Bounds on the magnetization curve of the mixed-spin (1/2, 1) Heisenberg antiferromagnet on a modulated square lattice, J = (1/2, 3/4, 1)

Spins 1/2 (A sites) and 1 (B sites) sit on an infinite square lattice with a periodic pattern of couplings. Its 2D cell has two sites (A, B), and A(1,0) is A shifted by (1,0) cells. Each cell's four bonds form three symmetry classes:
class 1, J₁ = 1/2: A–A(1,0) (making chains)
class 2, J₂ = 3/4: B–B(1,0) (making chains)
class 3, J₃ = 1: A–B, A–B(0,1) (making chains)
H = Σ J Sᵢ·Sⱼ − h Σ Sᶻᵢ counts each bond once, with ħ = 1. Bound the ground-state energy per site e at every h ≥ 0, and the field h* at which all spins become polarized.

Decimal bounds and ranges are rounded outwards (lower ends down, upper ends up). Gaps and the trial energy's size come from the rounded bounds.

Let c₁, c₂, c₃ be the mean of ⟨S·S⟩ over each class, and m that of ⟨Sᶻ⟩, which by site letter is m = (1/2)m(A) + (1/2)m(B). Then e = (1/4)c₁ + (3/8)c₂ + c₃ − hm. A piece with total spin T has Tᶻ ≤ T, so any rising line under its levels, plotted against T, is an operator inequality in Tᶻ. Averaged over the piece's symmetry copies, it holds for these means in any state. S₁, S₂, … are a piece's spins as listed, and a sum of spins shares its letter with its quantum number.

The bond A–A(1,0) has levels −3/4, 1/4 at T = 0, 1, so c₁ ≥ max[−3/4, 2m(A) − 3/4].
The bond B–B(1,0) has levels −2, −1, 1 at T = 0, 1, 2, so c₂ ≥ max[−2, 2m(B) − 2, 4m(B) − 3].
The bond A–B has levels −1, 1/2 at T = 1/2, 3/2, so c₃ ≥ max[−1, (3/2)m(A) + (3/2)m(B) − 7/4].
(a) On the square {A, B(1,0), A(1,0), B} (opposite corners first), K = S₁+S₂, L = S₃+S₄ and T = K+L give K·L = (1/2)T(T+1) − (1/2)L(L+1) − (1/2)K(K+1). Its lowest level for each T is −15/4, −11/4, −3/4, 9/4 at T = 0, 1, 2, 3, and Tᶻ averages to 2m(A) + 2m(B). So
  c₁ + c₂ + 2c₃ ≥ max[−15/4, 2m(A) + 2m(B) − 15/4, 4m(A) + 4m(B) − 19/4, 6m(A) + 6m(B) − 27/4].
(b) On the two-arm star {A, B, B(0,1)}, K = S₂+S₃ and T = S₁+K give S₁·K = (1/2)T(T+1) − (1/2)K(K+1) − 3/8. Its lowest level for each T is −1, −3/2, 1 at T = 1/2, 3/2, 5/2, and Tᶻ averages to m(A) + 2m(B). So
  2c₃ ≥ max[−3/2, (5/2)m(A) + 5m(B) − 21/4].
(c) On the four-arm star {B, A, A(0,−1), B(1,0), B(−1,0)}, K = S₂+S₃+S₄+S₅ and T = S₁+K give S₁·K = (1/2)T(T+1) − (1/2)K(K+1) − 1. Its lowest level for each T is −2, −3, −4, −1, 3 at T = 0, 1, 2, 3, 4, and Tᶻ averages to 2m(A) + 3m(B). So
  2c₂ + 2c₃ ≥ max[−4, 6m(A) + 9m(B) − 10, 8m(A) + 12m(B) − 13].
(d) On the three-arm star {A, A(1,0), B, B(0,1)}, K = S₂+S₃+S₄ and T = S₁+K give S₁·K = (1/2)T(T+1) − (1/2)K(K+1) − 3/8. Its lowest level for each T is −3/4, −5/4, −7/4, 5/4 at T = 0, 1, 2, 3, and Tᶻ averages to 2m(A) + 2m(B). So
  c₁ + 2c₃ ≥ max[−7/4, 6m(A) + 6m(B) − 31/4].

Minimizing e under these, with c₁ ≤ 1/4, c₂ ≤ 1, c₃ ≤ 1/2, |m(A)| ≤ 1/2 and |m(B)| ≤ 1, gives a broken line:
h | optimal c₁, c₂, c₃ | optimal m(A), m(B) | e ≥
0 to 1 | −1/4, −5/4, −3/4 | 0, 3/8 | −41/32 − (3/16)h
1 to 2 | 0, −5/4, −3/4 | 1/8, 3/8 | −39/32 − (1/4)h
2 to 3 | 1/4, −5/4, −3/4 | 3/16, 3/8 | −37/32 − (9/32)h
3 to 15/4 | 1/4, −5/6, −3/4 | 1/8, 13/24 | −1 − (1/3)h
15/4 to 21/4 | 1/4, −1/2, −1/4 | 3/8, 5/8 | −3/8 − (1/2)h
above 21/4 | 1/4, 1, 1/2 | 1/2, 1 | 15/16 − (3/4)h
As e is concave in h, and its slope is at least −3/4, only the corners need proof, each by a positive combination of the inequalities. For example:
  h = 0: e = (1/8)c₃ + (3/8)(c₂ + c₃) + (1/4)(c₁ + 2c₃) ≥ −3/32 − 3/4 − 7/16 = −41/32
  h = 3: e = (1/8)(−c₁) + (3/8)(c₁ + c₂ + 2c₃ − 4m(A) − 4m(B)) + (1/4)c₃ ≥ −1/32 − 57/32 − 3/16 = −2
  h = 21/4: e = (1/8)(−c₁) + (1/8)(2c₃ − 3m(A) − 3m(B)) + (3/8)(c₁ + c₂ + 2c₃ − 6m(A) − 6m(B)) ≥ −1/32 − 7/16 − 81/32 = −3

Trial states give upper bounds. In the cone state the spins have azimuth 0° at A, 180° at B, advancing by 180° and 0° per cell along the axes, and one polar angle θ. So e ≤ −(15/16) sin²θ + (15/16) cos²θ − (3/4)h cos θ, which is least at cos θ = (1/5)h, up to 1.
State 1 has all spins up: c₁ = 1/4, c₂ = 1, c₃ = 1/2 and m = 3/4, so e ≤ 15/16 − (3/4)h.

The pieces are added one at a time below. Gaps are relative to 0.937, the size of the trial energy at h = 0. The last column is what the inequalities allow once e is at most the trial energy, before that is rounded.
h | e ≥ from bonds | with (a) | with (b) | with (c) | with (d) | e ≤ | gap | m over its saturated value
0 | −1.938 | −1.688 | −1.563 | −1.407 | −1.282 | −0.937 (cone) | 37% | ≤ 0.47
1 | −1.938 | −1.688 | −1.563 | −1.469 | −1.469 | −1.012 (cone) | 49% | ≤ 0.60
2 | −2.188 | −1.813 | −1.750 | −1.719 | −1.719 | −1.237 (cone) | 51% | ≤ 0.73
3 | −2.438 | −2.063 | −2.000 | −2.000 | −2.000 | −1.612 (cone) | 41% | 0.14 to 0.83
4 | −2.688 | −2.375 | −2.375 | −2.375 | −2.375 | −2.137 (cone) | 25% | 0.29 to 0.92
5 | −3.063 | −2.875 | −2.875 | −2.875 | −2.875 | −2.812 (state 1) | 6.7% | 0.60 to 1.00

Above h = 21/4 the lower bound equals the polarized state's energy, so h* ≤ 21/4. The cone is lower than that state up to h = 5. So 5.000 ≤ h* ≤ 5.250.